⁵²V in the f7/2–p3/2 shell model with a surface delta force

⁵²V is modelled as three protons and nine neutrons outside an inert ⁴⁰Ca core, in the finite basis of the orbits 0f7/2 and 1p3/2 at ε = 0 and 2.1 MeV. They interact only through the surface delta force −4πA δ(Ω₁₂), with all radial integrals set to 1 and A = 0.5 MeV. Bound the ground-state energy E, the lowest of 4,280 levels.

After allowing for any numerical error, bounds are rounded outwards (lower ones down, upper ones up). Gaps come from the printed numbers, and each set of other percentages is rounded to sum to 100%, counting any unlisted rest.

Diagonal elements of the interaction V, in MeV:
f7/2–f7/2, J = 0…7: −2.00, −1.05, −0.48, −0.49, −0.23, −0.47, −0.12, −0.82
f7/2–p3/2, J = 2…5: −0.69, −0.76, −0.06, −1.33 (T = 0) and −1.03, 0, −0.32, 0 (T = 1)
p3/2–p3/2, J = 0…3: −1.00, −0.60, −0.20, −0.60
Between J = 0 pairs in f7/2, p3/2, V ≈ [−2.00, −1.41; −1.41, −1.00].

Average over all determinants of protons (f7/2)³, neutrons (f7/2)⁸ (p3/2)¹. Pair counts times means of the unrounded V, isospin 0 then 1, are 13.5·(−0.6667) + 41.5·(−0.2857) for f7/2–f7/2 and 1.5·(−0.7500) + 9.5·(−0.2500) for f7/2–p3/2. With Σε = 2.1, this centroid gives E ≤ −22.25.

H is the sum over 66 pairs of V + (ε₁ + ε₂)/11, whose lowest eigenvalues, with their (J, T), are at least −2.884 (0, 1), −1.659 (5, 0), −1.640 (3, 0) and −1.553 (2, 1). So E ≥ 66·(−2.884) ≥ −190.35. By Yang's bound one pair state holds at most 12·14/(2·24) = 7/2 pairs, so filling the multiplets gives E ≥ (21/2)·(−2.884) + (77/2)·(−1.659) + 17·(−1.640) ≥ −122.04.

Minimizing ⟨H⟩ over two-body density matrices that obey necessary conditions gives a lower bound. Coupled to good angular momentum, the matrix has 30 entries, with ⟨T²⟩ ≥ 12. D, Q and G require ⟨O†O⟩ ≥ 0 for O = aa, a†a† and a†a, and T1 and T2 require ⟨O†O + OO†⟩ ≥ 0 for a†a†a† and a†a†a, in blocks labelled by the rank and isospin of O. Where a row's optimum clearly violates a block not yet imposed, one is named. The last row gives up isospin averaging, to fix exactly Z = 3 valence protons.
conditions | blocks, largest size | E ≥ | gap | violated eigenvalue | time
D | 12, 3 | −190.29 | 4607% | G(1, 0): −5.4 | 20 ms
DQ | 24, 3 | −189.61 | 4588% | G(1, 0): −5.0 | 30 ms
DG | 28, 4 | −38.34 | 351% | Q(5, 0): −0.030 | 40 ms
DQG | 40, 4 | −38.17 | 346% | T2(5/2, 1/2): −0.36 | 50 ms
+T1 | 58, 12 | −33.45 | 214% | T2(1/2, 1/2): −0.14 | 0.1 s
+T2 | 79, 34 | −30.72 | 137% | – | 0.3 s
+sharp Z | 86, 68 | −28.44 | 73% | – | 2 s
From above, Hartree–Fock (0.3 s) gives −24.35 and diagonalization (4,280 states, 0.5 s) gives −25.82. So −28.44 ≤ E ≤ −25.82 MeV, with the lower bound from the +sharp Z row, whose own certificate isn't printed. Gaps to that upper bound are shares of 3.57 MeV, the trial state's gain below the centroid.

In the trial state, the DQG certificate's squares make up its gap of 12.35 MeV (G 88%, Q 8%, D 4%). Of its 16 G blocks, these matter most. Listed, from unrounded values, are the lowest eigenvalue at the DQ optimum, the MeV lost if the block is dropped, its squares' value in the trial state, and the main transitions in its leading square.
block | eigenvalue | loss | value | transitions
(3, 0) | −5.00 | 4.0 | 0.74 | 40% p3/2→f7/2, 27% f7/2→f7/2, 26% p3/2→p3/2
(5, 0) | −5.00 | 3.8 | 2.15 | 53% p3/2→f7/2, 31% f7/2→p3/2, 16% f7/2→f7/2
(1, 0) | −5.00 | 3.7 | 0.37 | 78% f7/2→f7/2, 22% p3/2→p3/2
(2, 1) | −1.33 | 1.3 | 4.45 | 39% p3/2→f7/2, 27% f7/2→f7/2, 20% f7/2→p3/2
(7, 0) | −5.00 | 0.72 | 0.77 | 100% f7/2→f7/2
(2, 0) | −5.00 | 0.71 | 0.36 | 66% p3/2→f7/2, 24% f7/2→f7/2, 5% f7/2→p3/2
(4, 0) | −5.00 | 0.19 | 0.36 | 54% p3/2→f7/2, 29% f7/2→f7/2, 17% f7/2→p3/2
(3, 1) | −1.33 | 0.15 | 1.25 | 38% f7/2→f7/2, 38% p3/2→p3/2, 14% p3/2→f7/2

The orbits' occupations (uncertified), and the number of pairs in the fullest J = 0 isotriplet, with I the total spin:
optimum | f7/2 | p3/2 | pairs | ⟨I²⟩
DQ | 8.00 | 4.00 | 66.00 | −1410.0
DQG | 8.44 | 3.56 | 3.24 | 0.0
+T1 | 9.41 | 2.59 | 3.09 | 1.1
+T2 | 9.98 | 2.02 | 2.28 | 2.6
Hartree–Fock | 10.30 | 1.70 | 1.40 | 22.0
diagonalization | 10.27 | 1.73 | 1.76 | 6.0

The lowest level of each of these spins, with the same H, has these two lower bounds and upper bound:
I | DQG | +T2, proton number fixed exactly | E ≤
0 | −38.17 | −28.44 | −25.12
1 | −38.13 | −28.37 | −25.47
2 | −38.05 | −28.24 | −25.82
3 | −37.92 | −28.03 | −25.71
4 | −37.74 | −27.73 | −25.68
5 | −37.52 | −27.34 | −25.68
6 | −37.24 | −26.85 | −24.64
These figures can't order I = 0, 1, 3, 4, 5 or 6 against I = 2.